Intermediate Hamiltonians for a Green–Sellin–Zachor potential

In the continuum in three dimensions, H = −½∇² + V(r) in atomic units, with V(r) = −(1 + 5/(1 + 1.5(e^(2r) − 1)))/r. Bound the lowest level E with ℓ = 0 and with ℓ = 1, by splitting off a solvable Coulomb Hamiltonian H₀ and projecting the rest on N functions. Errors, in brackets, are relative to the binding energy.

Bounds are rounded outwards (lower ones down, upper ones up), and the Sturmians' κ and Z in the safe direction. Errors come from the printed numbers.

Write H = H₀ + W with W > 0. By Cauchy–Schwarz, W ≥ Σ|i⟩(B⁻¹)ᵢⱼ⟨j| for any N functions, where Bᵢⱼ = ⟨i|1/W|j⟩. Bazley takes H₀'s lowest eigenstates, so the levels are bounded below by those of an N×N matrix, but capped at the first level of H₀ that is left out. Ritz's upper bound uses ⟨i|W|j⟩ in place of B⁻¹. Integrals and eigenvalues are enclosed in interval arithmetic, and errors are measured from the middle of a validated node count's interval. The tables give that matrix's lowest eigenvalue, the cap, and the resulting bounds.

For ℓ = 0, −7.9892605 < E < −7.9892604, and the next level is between −0.3516 and −0.3515. The base potential −6/r leaves W = 5(1 − 2/(3e^(2r) − 1))/r. H₀'s levels begin −18, −4.5 and −2, and its first two reduced radial functions are r e^(−6r) and (1 − 3r)r e^(−3r). In the first, ⟨1/W⟩ ≈ 0.101827, whose inverse 9.82058 replaces ⟨W⟩ ≈ 10.1995. For N = 2, with normalized functions, B ≈ [[0.101827, −0.0141720], [−0.0141720, 0.223283]] and B⁻¹ ≈ [[9.90810, 0.628877], [0.628877, 4.51854]].
N | matrix's lowest | cap | lower | Ritz | lower, next level
1 | −8.179 | −4.5 | −8.18 (2.4%) | −7.80 (2.4%) | −4.50 (1180%)
2 | −8.1404 | −2 | −8.15 (2.0%) | −7.909 (1.0%) | −2.00 (469%)
3 | −8.131 | −9/8 | −8.14 (1.9%) | −7.924 (0.82%) | −1.125 (220%)
4 | −8.128 | −0.72 | −8.13 (1.8%) | −7.929 (0.75%) | −0.720 (105%)
6 | −8.125 | −18/49 | −8.13 (1.8%) | −7.932 (0.72%) | −0.368 (4.7%)

Bound Coulomb states are not complete, but the Sturmians Sₙ, which are r e^(−κr) times Laguerre polynomials orthonormal in the weight 1/r, are. With a base −Z/r, they make H₀ + ½κ² diagonal, with entries κ(n + 1) − Z for n = 0, 1, …. Projecting W on Sₙ/r then proves E ≥ −½κ² if that diagonal plus B⁻¹ is positive, and no omitted entry is negative. Any Z ≥ 6 keeps W positive, and Z is taken about as large as the omitted entries allow. The Ritz column uses its own κ, at which −½κ² is its result. For N = 1, κ = 4.055 and Z = 8 give the entries −3.945 and 0.11, and B⁻¹ ≈ 3.94550 lifts the first to 0.00050. For N = 2, κ = 4.0014 and Z = 12 give the entries −7.9986, −3.9972 and 0.0042. Then B ≈ [[0.12363692, 0.013713427], [0.013713427, 0.11432543]], and the sum [[0.198660, −0.983268], [−0.983268, 4.86770]] has determinant 0.00020.
N | κ | Z | lower | Sturmian Ritz | time
1 | 4.055 | 8 | −8.23 (3.0%) | −6.73 (16%) | 90 ms
2 | 4.0014 | 12 | −8.006 (0.21%) | −7.81 (2.2%) | 0.3 s
3 | 3.99787 | 15.9 | −7.9915 (0.028%) | −7.962 (0.34%) | 0.3 s
4 | 3.99748 | 19 | −7.98993 (0.0084%) | −7.9840 (0.066%) | 0.4 s
6 | 3.9973194 | 27 | −7.989282 (0.00027%) | −7.98903 (0.0029%) | 0.8 s
From below, two Sturmians beat the best result with six bound states.

For ℓ = 1, −0.150120 < E < −0.150119, and the next level is between −0.06326 and −0.06325. With the base −6/r, H₀'s levels begin −4.5, −2 and −9/8, and its first two reduced radial functions are r²e^(−3r) and (1 − r)r²e^(−2r). In the first, ⟨1/W⟩ ≈ 0.1947186, whose inverse 5.13562 replaces ⟨W⟩ ≈ 5.65945. For N = 2, with normalized functions, B ≈ [[0.1947186, −0.05183435], [−0.05183435, 0.4250297]] and B⁻¹ ≈ [[5.30794, 0.647327], [0.647327, 2.43172]].
N | matrix's lowest | cap | lower | Ritz | lower, next level
1 | 0.6356 | −2 | −2.00 (1230%) | 1.16 (873%) | −2.00 (3060%)
2 | −0.0543 | −9/8 | −1.125 (649%) | −0.020 (87%) | −1.13 (1690%)
3 | −0.1391 | −0.72 | −0.720 (380%) | −0.132 (12%) | −0.720 (1040%)
4 | −0.149858 | −0.5 | −0.500 (233%) | −0.1489 (0.81%) | −0.500 (690%)
6 | −0.150426 | −9/32 | −0.282 (88%) | −0.14978 (0.23%) | −0.282 (346%)
The cap sets the lower bound on E at N = 1, 2, 3, 4 and 6.

With Sturmians, the entries are κ(n + 2) − Z. For N = 1, κ = 2 and Z = 6 give the entries −2 and 0, and B⁻¹ ≈ 4.12729 lifts the first to 2.1. For N = 2, κ = 1.5 and Z = 6 give the entries −3, −1.5 and 0. Then B ≈ [[0.2251894, 0.02390565], [0.02390565, 0.2314776]], and the sum [[1.48993, −0.463694], [−0.463694, 2.86796]] has determinant 4.1.
N | κ | Z | lower | Sturmian Ritz | time
1 | 2 | 6 | −2.00 (1230%) | −0.137 (8.7%) | 0.1 s
2 | 1.5 | 6 | −1.125 (649%) | −0.139 (7.4%) | 0.3 s
3 | 1.2 | 6 | −0.720 (380%) | −0.1420 (5.4%) | 0.4 s
4 | 1 | 6 | −0.500 (233%) | −0.1441 (4.0%) | 0.4 s
6 | 0.75 | 6 | −0.282 (88%) | −0.1469 (2.1%) | 0.8 s
From below, these Sturmians don't beat the best result with six bound states.